19 + 1 unequal charges on the sphere S² with the inverse-cube repulsion 1/r³

20 classical particles lie on the unit sphere in ℝ³: 19 of kind A with charge q = 1 and 1 of kind B with charge q = 2. A pair at chord distance r has the energy qq′ times 1/r³. Enclose the lowest total energy E₀.

Bounds are rounded outwards (lower ones down, upper ones up). Unless stated otherwise, gaps come from the printed bounds, and shares of the gap are rounded so that they add up.

With t = x·y = 1 − r²/2, two unit charges have f(t) = 1/(2 − 2t)^(3/2). The zonal polynomials of S² are P₁ = t, P₂ = (3t² − 1)/2, P₃ = (5t³ − 3t)/2, P₄ = (35t⁴ − 30t² + 3)/8, … By the addition theorem, Σ_ij z_i z_j P_k(t_ij) ≥ 0 for any weights z.

First take z = q. Then any h = Σ c_k P_k ≤ f with c₁, c₂, … ≥ 0 gives E₀ ≥ [441c₀ − 23h(1)]/2, as Σq = 21 and Σq² = 23. That is the Delsarte–Yudin problem for M = 441/23 ≈ 19.174 equal particles. If their low multipoles vanished, a particle's partners would have Σ t^j = M⟨t^j⟩ − 1, with the uniform average ⟨t^j⟩, that is −1, 5.3913, −1, 2.8348, −1, 1.7391, … The best h of degree m touches f at the nodes t of their Gauss or Radau rule, with weights w, and proves 11.5 Σ w f. The table uses the unrounded t and w.
m | t (w) | f(t) | lower bound
1 | −0.055 (18.17) | 0.3263 | 68.1
2 | −1 (4.5), 0.256 (13.68) | 0.1250, 0.5506 | 93.0
3 | −0.608 (8.9), 0.476 (9.27) | 0.1734, 0.9323 | 117.1
4 | −1 (1.94), −0.351 (9.02), 0.569 (7.22) | 0.1250, 0.2251, 1.250 | 129.9
5 | −0.803 (4.66), −0.117 (7.7), 0.626 (5.82) | 0.1460, 0.2994, 1.545 | 137.74
6 | −1 (0.91), −0.668 (5.06), −0.023 (6.83), 0.642 (5.37) | 0.1250, 0.1641, 0.3417, 1.651 | 139.73

A single h touches f at the same t for all pairs, whatever their charges. Instead give pairs of the kinds a and b their own h_ab = c_ab + Σ G_k[a, b] P_k ≤ f. If the matrices G_k are positive semidefinite, each multipole term T_k = ½ Σ_ij q_i q_j G_k[a_i, a_j] P_k(t_ij) is nonnegative, and E is a constant plus Σ_pairs qq′(f − h_ab) + Σ T_k. A certificate of degree 4, checked in interval arithmetic, is
h_AA = 0.8597 + 1.609 P₁ + 1.432 P₂ + 0.93 P₃ + 0.372 P₄
h_AB = 0.7959 + 1.371 P₁ + 1.125 P₂ + 0.64 P₃ + 0.215 P₄
The lone B has no pair of its own, and G_k[B, B] = 1.169, 0.884, 0.441, 0.125. The G_k pass an exact positivity test, with determinants 0.0013, 0.00026, 0.00053, 0.00028. The constant is qq′c_ab for each pair, less ½q² Σ_k G_k[a, a] for each particle:
E₀ ≥ 171 × 0.8597 + 38 × 0.7959 − 9.5 × 4.343 − 2 × 2.619 = 130.7564.

Semidefinite programs give the best certificates. The middle columns are the dual optimum's nearest shell with at least 0.05 partners, as t (partners), and are uncertified.
degree | A around A | A around B | lower bound | seconds
1 | −0.046 (18) | −0.094 (19) | 68.2 | 0.04
2 | 0.268 (13.54) | 0.202 (14.33) | 93.2 | 0.06
4 | 0.585 (7.1) | 0.493 (7.85) | 130.8 | 0.1
5 | 0.645 (5.65) | 0.539 (6.7) | 139.32 | 0.1
7 | 0.664 (5.11) | 0.58 (5.83) | 142.04 | 0.2
12 | 0.665 (5.07) | 0.582 (5.75) | 142.15 | 0.5
20 | 0.665 (5.06) | 0.582 (5.75) | 142.16 | 0.7

The best of 800 numerical descents (point group C3v) has its nearest pairs in these ranges (up to four in a row).
pairs | t (partners) | energy of all such pairs
A around A | 0.7 to 0.58 (4.74), 0.39 to 0.38 (0.63), 0.21 (0.32), 0.15 (0.32) | 121.7774
A around B | 0.61 (3), 0.53 (3), −0.03 (6), −0.58 (3) | 21.7633
So 142.16 ≤ E₀ ≤ 143.55. Relative to the upper bound, the gap is 2.7% with a single h of degree 6, and with matrices 52% at degree 1, 35% at 2, 8.9% at 4, 2.9% at 5, 1.1% at 7, 0.98% at 12 and 0.97% at 20.

From unrounded values, the last gap comes from f − h on AA pairs (36%), T₆ (24%), T₇ (13%), T₄ (8%) and other terms, each no larger (19% in all). In the degree-20 certificate, the top eigenvectors of G₁, G₂, …, times the charges, weight a B 1.6, 1.46, 1.27, 1.02, 0.69, 0.14, −1.32 times as much as an A, against the charge ratio 2.